Consistent marginals for a spin-½ Heisenberg strip with three sites, one square and two pentagons per cell

Each cell n ∈ ℤ has spins aₙ, bₙ and cₙ of length ½ (ħ = 1), and

H = Σₙ [aₙ·bₙ + bₙ·cₙ + aₙ·bₙ₊₁ + bₙ·cₙ₊₁ + cₙ·aₙ₊₁].

Bound the ground-state energy per cell, e, by requiring a cluster's density matrix to look translation invariant.

Gaps and percentages come from the printed, rounded numbers, unless stated otherwise.

On the consecutive sites c₁, a₂, b₂, c₂, a₃, b₃, c₃, a₄ (written c₁…a₄), sharing each term equally among its copies gives

K = (1/2) (a₂·b₂ + a₃·b₃ + b₂·c₂ + b₃·c₃) + a₂·b₃ + b₂·c₃ + (1/3) (c₁·a₂ + c₂·a₃ + c₃·a₄),

whose translates add up to H. The lowest sectors of K begin at −1.962 for total spin 0 (14 multiplets), −1.9675 for 1 (28) and −1.634 for 2 (20). So e ≥ −1.9675 (bounds are verified and rounded outwards). Averaged over translations, the true state has the same reduced density matrix (marginal) on c₁…a₃ and c₂…a₄, and minimizing ⟨K⟩ under that condition raises the bound to −1.9286. To see what matters, each row below requires one more operator to have the same mean on all its copies in the cluster. Each was picked for its gain and simplicity, from up to 13 tried at that step.

operator | copies' means in the previous optimal density matrix | e ≥ | part of the full gain so far | lost if only this row is dropped (from unrounded values)
cₙ·aₙ₊₁ | −0.18, −0.71, −0.18 | −1.9576 | 25% | 82%
aₙ·bₙ | −0.15, −0.30 | −1.9437 | 61% | 13%
cₙ·bₙ₊₁ | 0.07, −0.04 | −1.9321 | 91% | 22%
(cₙ·aₙ₊₁)(bₙ₊₁·aₙ₊₂) | 0.067, 0.090 | −1.9312 | 93% | under 0.1%
(cₙ·bₙ₊₁)(cₙ₊₁·aₙ₊₂) | 0.076, 0.062 | −1.9298 | 97% | 5%
bₙ·cₙ | −0.260, −0.242 | −1.9290 | 99% | 2%

The multipliers of these conditions add terms that cancel between translates. Rounded, they give the certificate

K′ = 0.7 a₂·b₂ + 0.3 a₃·b₃ + 0.4 b₂·c₂ + 0.6 b₃·c₃ + a₂·b₃ + b₂·c₃ + 0.45 c₁·a₂ + 0.1 c₂·a₃ + 0.45 c₃·a₄ + 0.3 c₁·b₂ − 0.3 c₂·b₃ − 0.05 (c₁·a₂)(b₂·a₃) + 0.05 (c₂·a₃)(b₃·a₄) + 0.25 (c₁·b₂)(c₂·a₃) − 0.25 (c₂·b₃)(c₃·a₄).

The lowest sectors of K′ begin at −1.9306 for total spin 0, −1.922 for 1 and −1.741 for 2. So e ≥ −1.9306. The last row's −1.9290 uses the multipliers before rounding, and the full −1.9286 uses all the conditions, in separate certificates.

Matrix-product states of bond dimension χ give e ≤ −1.298 (χ = 2), −1.418 (χ = 4), −1.522 (χ = 8), −1.585 (χ = 16) and −1.602 (χ = 32). The best product state found has −1.053, so the correlation energy is about 0.549. The table's three lower bounds impose no condition, equal means for the terms of H, and equal marginals. The gap from the third to −1.602 is given relative to the correlation energy.

best cluster tried of each length | states | no condition | terms of H | marginals | gap | time
a₁…c₂ | 64 | −2.397 | −2.369 | −2.369 | 140% | 0.04 s
b₁…b₃ | 128 | −1.999 | −1.9435 | −1.941 | 62% | 0.03 s
c₁…a₄ | 256 | −1.9675 | −1.941 | −1.9286 | 59% | 0.04 s
a₁…c₃ | 512 | −1.852 | −1.78301 | −1.755 | 28% | 0.1 s
a₁…a₄ | 1024 | −1.901 | −1.779 | −1.740 | 25% | 0.3 s
c₁…a₅ | 2048 | −1.844 | −1.741 | −1.674 | 13% | 0.8 s
b₁…a₅ | 4096 | −1.867 | −1.722 | −1.669 | 12% | 11 s

Hence −1.669 ≤ e ≤ −1.602. The lower bound comes from the marginals on b₁…a₅, by a separate certificate that is not printed. On b₁…a₅, operators outside H close 44% of the gap left at −1.722.

uncertified mean | optimum on 8 spins | on 12 | trial state
aₙ·bₙ | −0.248 | −0.232 | −0.246
bₙ·cₙ | −0.248 | −0.233 | −0.246
aₙ·bₙ₊₁ | −0.590 | −0.393 | −0.356
bₙ·cₙ₊₁ | −0.590 | −0.395 | −0.356
cₙ·aₙ₊₁ | −0.252 | −0.416 | −0.399
cₙ·bₙ₊₁ | −0.004 | 0.071 | 0.071
(cₙ·aₙ₊₁)(bₙ₊₁·aₙ₊₂) | 0.076 | −0.025 | −0.023
(cₙ·bₙ₊₁)(cₙ₊₁·aₙ₊₂) | 0.076 | −0.024 | −0.023

The optimum has entropy under 0.01 bits on c₁…a₄ but 2.55 on c₁…a₃, a drop that no translation-invariant state can have. On b₁…a₅ the drop is 0.68 bits.